27 particles with the Yukawa repulsion exp(−2r)/r in a periodic 2D cell

27 identical classical particles lie in a periodic cell of area 27, which is a square. They and their images interact by v(r) = exp(−2r)/r. Enclose e₀, the least value of the energy per particle e.

Bounds, including those on the frustration, are rounded outwards (lower ones down, upper ones up). Gaps come from the printed bounds.

The edges are 5.196, 5.196, and the wave exp(2πik·x) with indices (n₁ n₂) has k² = q/27, where q = n₁² + n₂². Take Ewald's split v = s + w with s = ∫ exp(−τr²) exp(−1/τ) dτ/√(πτ) over τ > π, and let a hat denote the Fourier transform. Then e = b + ½ Σ s(r) + ½ Σ m ŵ(k). The first sum is over a particle's partners and images, averaged over particles, and the second over k ≠ 0, with m = |Σ exp(2πik·x)|²/729. The constant is b = [ŵ(0) − w(0)]/2 = 0.36505. Both sums are nonnegative, so e₀ ≥ 0.3650.

A Bravais lattice fits if its reciprocal basis has integer indices with determinant ±27. The best found are:
basis | q | first three r (partners) | ½ Σ s | ½ Σ m ŵ | e, at most
(4 −3) (5 3) | 25, 34 | 0.962 (2), 1.122 (2), 1.171 (2) | 0.0184 | 0.0158 | 0.3993
(1 5) (5 −2) | 26, 29 | 0.981 (2), 1.036 (2), 1.291 (2) | 0.0187 | 0.0162 | 0.4000
(3 3) (3 −6) | 18, 45 | 0.816 (2), 1.291 (4), 1.633 (2) | 0.040731 | 0.033322 | 0.4392
(3 −3) (4 5) | 18, 41 | 0.816 (2), 1.232 (2), 1.401 (2) | 0.0408 | 0.0334 | 0.4393
The best of 304 numerical descents is lower by 0.0012. A particle's nearest partners average 1.63 at 0.97–1.01, 1.48 at 1.02–1.06, 0.44 at 1.07, 0.59 at 1.10–1.11, 0.15 at 1.13 and 0.59 at 1.14–1.16, and its verified energy gives e₀ ≤ 0.3981.

Following Delsarte and Yudin, move a function g(x) = Σ g_k cos(2πk·x)/27 from the first sum to the second. Both stay nonnegative if g lies below s summed over images and g_k ≥ −ŵ(k), and the bound rises by [g₀ − g(0)]/2. Linear programs find g, and Taylor bounds on boxes prove the inequality. Gaps are relative to the 0.0331 between b and the upper bound. Unused waves have g_k = 0, so their ½ Σ m ŵ is dropped, which is listed for the best trial on the same scale. The relaxed (dual) optimum can give an unused wave an impossible m ≤ −0.002, and the first with k² < 5.5 is named.
q up to | waves | lower bound | gap | dropped | violated | seconds
9 | 28 | 0.3680 | 91% | 46% | m(3 1) = −0.37 | 0.1
18 | 60 | 0.3778 | 61% | 45% | m(4 2) = −0.25 | 0.2
29 | 96 | 0.3840 | 43% | 12% | m(6 2) = −0.27 | 0.2
58 | 184 | 0.3940 | 12% | under 0.1% | m(6 5) = −0.077 | 0.3
90 | 292 | 0.3945 | 11% | under 0.1% | m(9 4) = −0.0032 | 0.5
136 | 428 | 0.3945 | 11% | under 0.1% | m(12 0) = −0.077 | 0.6
So 0.3945 ≤ e₀ ≤ 0.3981.

Some waves of the best certificate, with m averaged over those related by symmetry (uncertified; 0 means zero within the solvers' tolerance):
indices | number | q | k | ŵ | ŵ + g_k | m, relaxed | m, trial
(1 0) | 4 | 1 | 0.192 | 0.944 | 0.977 | 0 | 6×10⁻⁵
(1 1) | 4 | 2 | 0.272 | 0.702 | 0.726 | 0 | 2×10⁻⁵
(2 0) | 4 | 4 | 0.385 | 0.422 | 0.433 | 0 | 4×10⁻⁵
(2 1) | 8 | 5 | 0.430 | 0.336 | 0.341 | 0 | 0.00019
(3 1) | 8 | 10 | 0.609 | 0.124 | 0.113 | 0 | 0.00033
(3 2) | 8 | 13 | 0.694 | 0.0729 | 0.0576 | 0 | 0.0001
(4 0) | 4 | 16 | 0.770 | 0.0442 | 0.0284 | 0 | 9×10⁻⁵
(4 1) | 8 | 17 | 0.793 | 0.0376 | 0.0223 | 0 | 0.00057
(3 3) | 4 | 18 | 0.816 | 0.0320 | 0.0162 | 0 | 0.00040
(4 2) | 8 | 20 | 0.861 | 0.0234 | 0.00890 | 0 | 0.0045
(4 3) | 8 | 25 | 0.962 | 0.0109 | 0.00065 | 0 | 0.039
(5 0) | 4 | 25 | 0.962 | 0.0109 | 0 | 0.0053 | 0.058
(5 1) | 8 | 26 | 0.981 | 0.00941 | 0 | 0.052 | 0.038
(5 2) | 8 | 29 | 1.036 | 0.00607 | 0 | 0.27 | 0.25
(4 4) | 4 | 32 | 1.089 | 0.00394 | 0 | 0.34 | 0.26
(5 3) | 8 | 34 | 1.122 | 0.00296 | 0 | 0.083 | 0.033
(6 0) | 4 | 36 | 1.155 | 0.00224 | 0 | 0.12 | 0.0024
(6 1) | 8 | 37 | 1.171 | 0.00194 | 0 | 0.13 | 0.14
(6 2) | 8 | 40 | 1.217 | 0.00128 | 0.00093 | 0 | 0.029
(5 4) | 8 | 41 | 1.232 | 0.00112 | 0.00056 | 0 | 0.00062
(6 3) | 8 | 45 | 1.291 | 0.000646 | 0.0016 | 0 | 0.040
Over all waves, and from unrounded values, the trial's ½ Σ (ŵ + g_k) m is 48% of the gap, with 7% from (2 1), and its pairs' s − g is the rest.

The infinite triangular crystal has e = 0.393543. This cell provably frustrates it, by between 0.00095 and 0.0046 per particle.